A lower bound from overlapping impurity models for a 12-site piece of the triangular lattice in the Hubbard model

The sites, with one orbital each, lie on a triangular grid:

         1       2   3
   4   5   6   7       8
 9  10          11  12

The 15 nearest-neighbour bonds are 2–3, 4–5–6–7, 9–10, 11–12, 1–5, 1–6, 2–7, 3–8, 4–9, 4–10, 5–10, 7–11 and 8–12. The Hamiltonian is H = −t Σ hᵢⱼ + U Σ nᵢ↑nᵢ↓, where hᵢⱼ = Σσ (c†ᵢσ cⱼσ + h.c.) hops along a bond. Here t = 1 and U = 1, so energies are in units of t.

We bound E₀, the lowest energy of this finite lattice model with 12 electrons, by writing H as small impurity models plus free electrons.

Bounds are rounded outwards (lower ones down, upper ones up). Gaps and their percentages come from the printed numbers.

The one-electron levels are −2.891, −2.118, −1.598, −1, −0.940, 0.451, 0.694, 1 (twice), 1.400, 1.826 and 2.177, so 12 free electrons close a shell below a gap of 0.243. The best determinant found, which breaks spin symmetry with |n↑ − n↓| up to 0.34, gives −13.099 and a Lanczos vector of spin 0 over 853,776 determinants gives E₀ ≤ −13.288. The difference, 0.189, serves as the correlation energy.

Let P be the spin-summed density matrix of free electrons at a temperature τ. For τ = 0.3, the best of seven tried for single sites, the chemical potential is 0.40 and the occupations, each rounded from its full value, are over 1.99 (×3), 1.98 (×2), 0.92, 0.55, 0.24 (×2), 0.07, 0.02 and 0.01. In P, site i is tied to just one other orbital, its bath fᵢ ∝ Σ Pᵢⱼcⱼ over j ≠ i. Since n↑n↓ = 0.5(n − 1)² + 0.5(n − 1), we take from H, for each site, the two-orbital piece 0.5(nᵢ − 1)² − vΣσ(c†ᵢσfᵢσ + h.c.) + a(nᵢ − 1) + b(Σσ f†ᵢσfᵢσ − 1), with fᵢ normalized. What remains has no interaction, and the lowest energies of all the parts add up to a lower bound, although the fᵢ overlap. A piece's lowest energy is taken over all electron numbers. Below, fᵢ is row i of 100P, rounded and without its smallest entries, for the first of the equivalent sites; v, a and b are tuned; and the slack is the piece's mean in the symmetry-averaged trial state less its bound.

sites | fᵢ ∝ | v | a | b | energy ≥ | slack
1 | 56c₆ + 51c₅ − 11c₄ − 11c₇ − 11c₁₀ − 10c₉ − 9c₂ − 9c₁₁ + 3c₃ + 3c₈ + 3c₁₂ | 0.37 | −0.27 | −0.36 | −0.5383 | 0.070
2, 11 | 64c₃ + 54c₇ − 23c₁₂ − 9c₁ − 6c₈ − 5c₅ + 3c₄ − 3c₆ + 3c₁₀ | 0.42 | −0.46 | −0.36 | −0.6296 | 0.029
3, 12 | 64c₂ + 61c₈ − 23c₁₁ − 7c₆ − 4c₇ − 4c₁₂ + 3c₁ | 0.57 | −0.36 | −0.34 | −0.9173 | 0.020
4, 10 | 55c₁₀ + 47c₉ + 40c₅ − 11c₁ − 9c₆ + 3c₂ − 3c₇ + 3c₁₁ | 0.37 | −0.04 | −0.42 | −0.5793 | 0.033
5 | 51c₁ + 41c₆ + 40c₄ + 40c₁₀ − 16c₉ − 8c₇ − 5c₂ − 5c₁₁ | 0.38 | −0.29 | −0.36 | −0.5517 | 0.049
6 | 56c₁ + 48c₇ + 41c₅ − 9c₄ − 9c₁₀ − 7c₃ − 7c₁₂ + 5c₈ − 5c₉ − 3c₂ − 3c₁₁ | 0.36 | −0.31 | −0.33 | −0.5141 | 0.051
7 | 54c₂ + 54c₁₁ + 48c₆ − 20c₈ − 11c₁ − 8c₅ + 7c₉ − 4c₃ − 4c₁₂ − 3c₄ − 3c₁₀ | 0.5 | −0.55 | −0.44 | −0.7844 | 0.030
8 | 61c₃ + 61c₁₂ − 20c₇ − 6c₂ − 6c₁₁ + 5c₆ + 3c₁ | 0.36 | −0.41 | −0.3 | −0.5162 | 0.041
9 | 47c₄ + 47c₁₀ − 16c₅ − 10c₁ + 7c₇ − 5c₆ | 0.24 | −0.38 | −0.17 | −0.3065 | 0.062

The 12 pieces add up to at least −7.4636. H's one-body matrix less theirs has eigenvalues e = −1.0894, −0.3696, 0.1385, 0.7307, 0.7332, 0.7345, 0.7355, 0.7356, 0.7943, 1.2356, 1.6865 and 2.0646, and the remainder is Σ e(n − 1) over those orbitals. With 12 electrons Σ e(n − 1) is at least −6.375, so E₀ ≥ −6.375 − 7.4636 = −13.8386. The 12 pieces' slacks add up to 0.467, which is 85% of the 0.5506 between this and the upper bound. The pieces take so much hopping that the gap at the Fermi level shrinks from 0.243 to almost nothing in the remainder.

With P unrounded, τ sets how far the baths reach. A piece can also be a bond with its baths (orthogonalized to it and each other), any one-body terms and tuned shares of U. Each bound is found and verified in about 0.2 s for sites and 1.1 s for bonds, and gaps are shares of the correlation energy.

τ | neighbours' share of Σ Pᵢⱼ², i ≠ j | E₀ ≥ from 12 sites | gap | E₀ ≥ from 15 bonds | gap
0.1 | 88% | −13.980 | 366% | −13.543 | 135%
0.2 | 92% | −13.887 | 317% | −13.547 | 137%
0.3 | 93% | −13.812 | 277% | −13.539 | 133%
0.5 | 96% | −13.861 | 303% | −13.540 | 133%
0.7 | 97% | −13.923 | 336% | −13.553 | 140%
1 | 99% | −13.998 | 376% | −13.573 | 151%
2 | 99.9% | −14.094 | 426% | −13.603 | 167%

At τ = 0.3, the 19 connected triples with their baths (up to six orbitals, 43 s) give E₀ ≥ −13.371, a gap of 44%. Without baths, the bounds and gaps are −15.722 (1288%) for sites, −15.143 (981%) for bonds, −14.204 (485%) for triples and −13.650 (192%) for connected sets of four. At best, −13.371 ≤ E₀ ≤ −13.288. At other U, the best of those temperatures give:

U | best determinant | E₀ ≤ | τ | E₀ ≥ from sites | gap | τ | E₀ ≥ from bonds | gap
0.5 | −14.6394 | −14.6876 | 0.2 | −14.9429 | 530% | 0.1 | −14.7762 | 184%
2 | −10.217 | −10.812 | 0.5 | −12.015 | 202% | 0.7 | −11.400 | 99%
4 | −6.099 | −7.446 | 1 | −9.396 | 145% | 1 | −8.252 | 60%
8 | −3.204 | −4.286 | 2 | −6.313 | 187% | 2 | −4.897 | 56%